The Hartree–Fock weight in HCCLi, from energy moments

HCCLi is linear, in the order H–C–C′–Li along z. It has C–H = 1.08 Å, C–C′ = 1.23 Å and C′–Li = 1.88 Å. Ĥ is the Coulomb Hamiltonian of 10 electrons (6 more are frozen) in 9 orbitals: 4σ² 5σ² 6σ² 1π⁴ of Hartree–Fock (RHF) in cc-pVDZ, and the span of their 4 most occupied MP2 natural virtuals. Its rounded integrals define a finite-basis problem, not the continuum one. Energies are in mEh, with totals counted from E(RHF) = −83.701 Eh. The Fock levels are 4σ −932 (47% on C), 5σ −655 (56% on C), 6σ −419 (75% on C′), 1π −318 (52% on C), 2π 378 (51% on C′), 7σ 592 and 8σ 857 (49% on C). Percentages are uncertified weights of orbitals on atoms and, below, of vectors in excitations i → a of the RHF determinant (only the largest are listed).

ψ is the lowest of 1436 ¹A₁ states (in C₂v), with energy E₀. Bound w = |⟨Φ|ψ⟩|², for the RHF determinant Φ, from its Lanczos coefficients a_k (diagonal) and b_k, which encode its energy moments, and a sharp floor under the second level. Bounds are rounded outwards. Widths are taken from the printed bounds; other table entries, intermediate steps and diagnostics use unrounded values.

As exceptions, (V/D)², the share of the variance and the share of the slack come from the printed numbers.

The second ¹A₁ level (96% 1π → 2π), rounded down, is β = 242. A verified Cholesky factorization of Ĥ − β plus a rank-one term proves that only ψ lies below it (this step needs the whole matrix, and is not timed below). So w is Φ's whole weight below 242. These are the heaviest excitations in ψ, each with the norm V and mean energy D of its part of ĤΦ, and the first-order weight (V/D)² (all uncertified):
excitation | coupling V | energy D | (V/D)² | weight in ψ
1π² → 2π² | 267 | 1141 | 0.055 | 0.046
4σ 1π → 2π 8σ | 200 | 2034 | 0.0097 | 0.0078
6σ² → 7σ² | 95 | 1366 | 0.0048 | 0.0038
6σ 1π → 2π 8σ | 124 | 1588 | 0.0061 | 0.0030
6σ 1π → 2π 7σ | 92 | 1407 | 0.0043 | 0.0023

Their V² make up 74% of the variance, b₁² = 442.21². With a₁ = 0, Cantelli's inequality gives w ≥ 242²/(242² + 442.21²) ≈ 0.230. Next, a₂ = 1929.79, so the Ritz values are 964.895 ∓ √(964.895² + 442.21²) = −96.51 and 2026.30. As E₀ is below the first, averaging (Ĥ − 2026.30)² in Φ gives w ≤ (442.21² + 2026.30²)/2122.81² ≈ 0.955 (Gauss). For the other side, the pivots of the Lanczos matrix minus β start from d₁ = −242, with d₂ = 1929.79 − 242 + 442.21²/242 = 2495.8. Closing the chain with a* = β + b₂²/d₂ = 242 + 894.99²/2495.8 = 562.9 makes β an eigenvalue, with the levels −186.6, 242 and 2437.4 (Gauss–Radau) and the lowest eigenvector (1, −0.4220, 0.5039). No spectrum with these moments has less weight below β (Chebyshev–Markov–Stieltjes), so w ≥ 1/(1 + 0.4220² + 0.5039²) ≈ 0.698.

Repeating this for 10 steps (8 ms to find a_k and b_k), the lowest levels also enclose E₀ (Lehmann, Ritz). The last column uses the uncertified w = 0.92313:
k | a_k | b_k | d_k | a* | E₀ ≥ | E₀ ≤ | w ≥ | w ≤ | width/(1 − w)
1 | 0 | 442 | −242 | −566 | −808.1 | 0 | 0.230 | 1 | 10
2 | 1930 | 895 | 2496 | 563 | −186.7 | −96.5 | 0.698 | 0.955 | 3.3
3 | 2914 | 1356 | 2352 | 1024 | −129.8 | −110.1 | 0.858 | 0.937 | 1.0
4 | 3267 | 1639 | 2243 | 1439 | −119.7 | −113.6 | 0.900 | 0.930 | 0.39
5 | 4026 | 1940 | 2587 | 1697 | −116.9 | −114.7 | 0.914 | 0.927 | 0.17
6 | 4625 | 2426 | 2928 | 2253 | −115.96 | −115.08 | 0.9191 | 0.9248 | 0.074
7 | 5065 | 2174 | 2812 | 1923 | −115.60 | −115.26 | 0.9214 | 0.9239 | 0.033
8 | 4285 | 1947 | 2361 | 1847 | −115.48 | −115.33 | 0.9223 | 0.9235 | 0.016
9 | 3875 | 1588 | 2028 | 1486 | −115.420 | −115.373 | 0.92280 | 0.92324 | 0.0057
10 | 3901 | 1598 | 2415 | 1299 | −115.399 | −115.384 | 0.92301 | 0.92317 | 0.0021

At k = 3, 82% of the slack is in the lower bound, whose spectrum puts 0.094 at 242. The true second level has no weight, and the heaviest excited levels have 0.0086 at 470 (92% 1π² → 2π²), 0.016 at 919 (61% 1π² → 2π²) and 0.0051 at 1488 (14% 1π² → 8σ²), uncertified. Lowering β to 63 or −44 would leave w ≥ 0.707 or 0.294. Knowing E₀ = −115.39 would give Eckart's w ≥ 242/357.39 ≈ 0.677, and Gordon's w ≤ 1/(1 + (115.39/442.21)²) ≈ 0.937, and then [0.888, 0.928] at k = 2, [0.9145, 0.9245] at k = 3 and [0.9204, 0.9237] at k = 4.

Varying C–C′, with new orbitals each time:
C–C′ | b₁ | a₂ | b₂ | β | w ≥ (Cantelli) | w at k = 2 | w later | heaviest excitation
1.10 Å | 401 | 1771 | 759 | 337 | 0.413 | [0.812, 0.956] | [0.9334, 0.9372] at k = 5 | 3.6% 1π² → 2π²
1.23 Å | 442 | 1930 | 895 | 242 | 0.230 | [0.698, 0.955] | [0.9214, 0.9239] at k = 7 | 4.6% 1π² → 2π²
1.40 Å | 466 | 1839 | 911 | 140 | 0.082 | [0.522, 0.947] | [0.8946, 0.8983] at k = 8 | 6.4% 1π² → 2π²
1.70 Å | 492 | 1601 | 923 | 5 | 0.0001 | [0.189, 0.926] | [0.8146, 0.8178] at k = 11 | 12% 1π² → 2π²
2.00 Å | 492 | 1425 | 944 | −84 | none | [0.026, 0.912] | [0.6657, 0.6706] at k = 13 | 19% 1π² → 2π²

So w falls at each step from 1.10 Å to 2.00 Å.